When do the charges 3 and −4 bind the state (0,1,0)?

An electron in ℝ³ has H = −½Δ − 3/r_A + 4/r_B in atomic units, with A and B fixed R apart. In ξ = (r_A+r_B)/R and η = (r_B−r_A)/R, that state has axial angular momentum m = 0, no node in ξ and one node in η. We enclose the critical distance R* beyond which its energy E is negative.

Bounds are rounded outwards (lower ones down, upper ones up). Gaps and percentages come from the printed bounds, and the last table's shares are rounded down.

Far apart it is A's n = 2 parabolic state with n₁ = 0 and n₂ = 1, and E ≈ −9/8 + 4/R + 4/R², whose first two terms cancel at R = 32/9. By scaling, a level once bound stays so as R grows. At zero energy, 2r_Ar_B·H splits into X = −∂(ξ²−1)∂ + Rξ and Y = −∂(1−η²)∂ − 7Rη. The state is bound exactly when X's lowest eigenvalue α and Y's second β have α + β < 0.
Put κ² = 2R and x = κ(ξ−1). Expand in Laguerre functions, f = e^(−x/2) Σ cₖLₖ(x). X is the diagonal κ(2k+1) + κ²/2 + ¼, plus D†D with D = x d/dx + ½. D†D is a sum of squares, Σ ¼[k·cₖ₋₁ − (k+1)cₖ₊₁]². On series Σ (2l+1)uₗPₗ(η) of Legendre polynomials, Y has the form Σ [(2l+1)(l²+l−7R)uₗ² + 7R(l+1)(uₗ−uₗ₊₁)²]. Dropping squares lowers every eigenvalue, setting coefficients to zero raises it, and the negative pivots of Gaussian elimination count a form's negative eigenvalues. Forms are shown rounded, but their pivots come from the exact ones.

Take κ = 2.8, so R = 3.92, and drop the squares that reach k ≥ 3 or l ≥ 9. X − 7 leaves a tail ≥ 16.7 and
−0.03c₀² + 5.57c₁² + 11.17c₂² + 0.25c₁² + 0.25(c₀ − 2c₂)²,
with the pivots 0.220 (c₀), 5.82 (c₁), 11.0 (c₂), so α ≥ 7. Y + 7 leaves a tail ≥ 69.5 and this matrix:
l | diagonal | to l+1 | pivot
0 | 7 | −27.44 | 7.00
1 | 27 | −54.88 | −80.6
2 | 65 | −82.32 | 102
3 | 133 | −109.8 | 66.8
4 | 243 | −137.2 | 62.7
5 | 407 | −164.6 | 107
6 | 637 | −192.1 | 383
7 | 945 | −219.5 | 849
8 | 1096 | – | 1039
With one negative pivot, β ≥ −7, so R* ≥ 3.92.

Take κ = 2.9, so R = 4.205, and zero the coefficients with k ≥ 3 or l ≥ 9. X − 7.8 leaves the form
−0.445c₀² + 5.355c₁² + 11.16c₂² + 0.25c₁² + 0.25(c₀ − 2c₂)² + 0.25(2c₁)² + 0.25(3c₂)²,
with the pivots −0.195 (c₀), 6.61 (c₁), 15.7 (c₂), so α < 7.8. Y + 7.8 leaves this matrix:
l | diagonal | to l+1 | pivot
0 | 7.8 | −29.44 | 7.80
1 | 29.4 | −58.87 | −81.7
2 | 69 | −88.31 | 111
3 | 138.6 | −117.7 | 68.6
4 | 250.2 | −147.2 | 48.2
5 | 415.8 | −176.6 | −33.8
6 | 647.4 | −206.0 | 1571
7 | 957 | −235.5 | 930
8 | 1357 | – | 1297
With 2 negative pivots, β < −7.8, so R* < 4.205.

With R tuned, longer cuts close in on R*:
Laguerre terms | Legendre terms | R* ≥ | R* < | gap/R* | time
2 | 3 | 2.40 | none | – | 10 ms
2 | 5 | 3.36 | 4.44 | 27% | 8 ms
2 | 7 | 3.96 | 4.07 | 2.7% | 8 ms
3 | 9 | 4.0584 | 4.0596 | 0.030% | 7 ms
4 | 9 | 4.0584 | 4.0596 | 0.030% | 10 ms
6 | 9 | 4.059391 | 4.059454 | 0.0016% | 20 ms
9 | 11 | 4.05944547 | 4.05944556 | 2.2×10⁻⁶% | 20 ms
The estimate 32/9 was 12% too small.

Past 4.06, separation at E < 0 encloses the energy:
R | E | share of −9/8, at least | large-R series
4.5 | [−0.0980, −0.0979] | 8.7% | −0.0386
5.3 | [−0.253, −0.252] | 22% | −0.228
6.5 | [−0.423, −0.422] | 37% | −0.415
8.1 | [−0.572, −0.571] | 50% | −0.570
12 | [−0.764, −0.763] | 67% | −0.764
20 | [−0.915, −0.914] | 81% | −0.915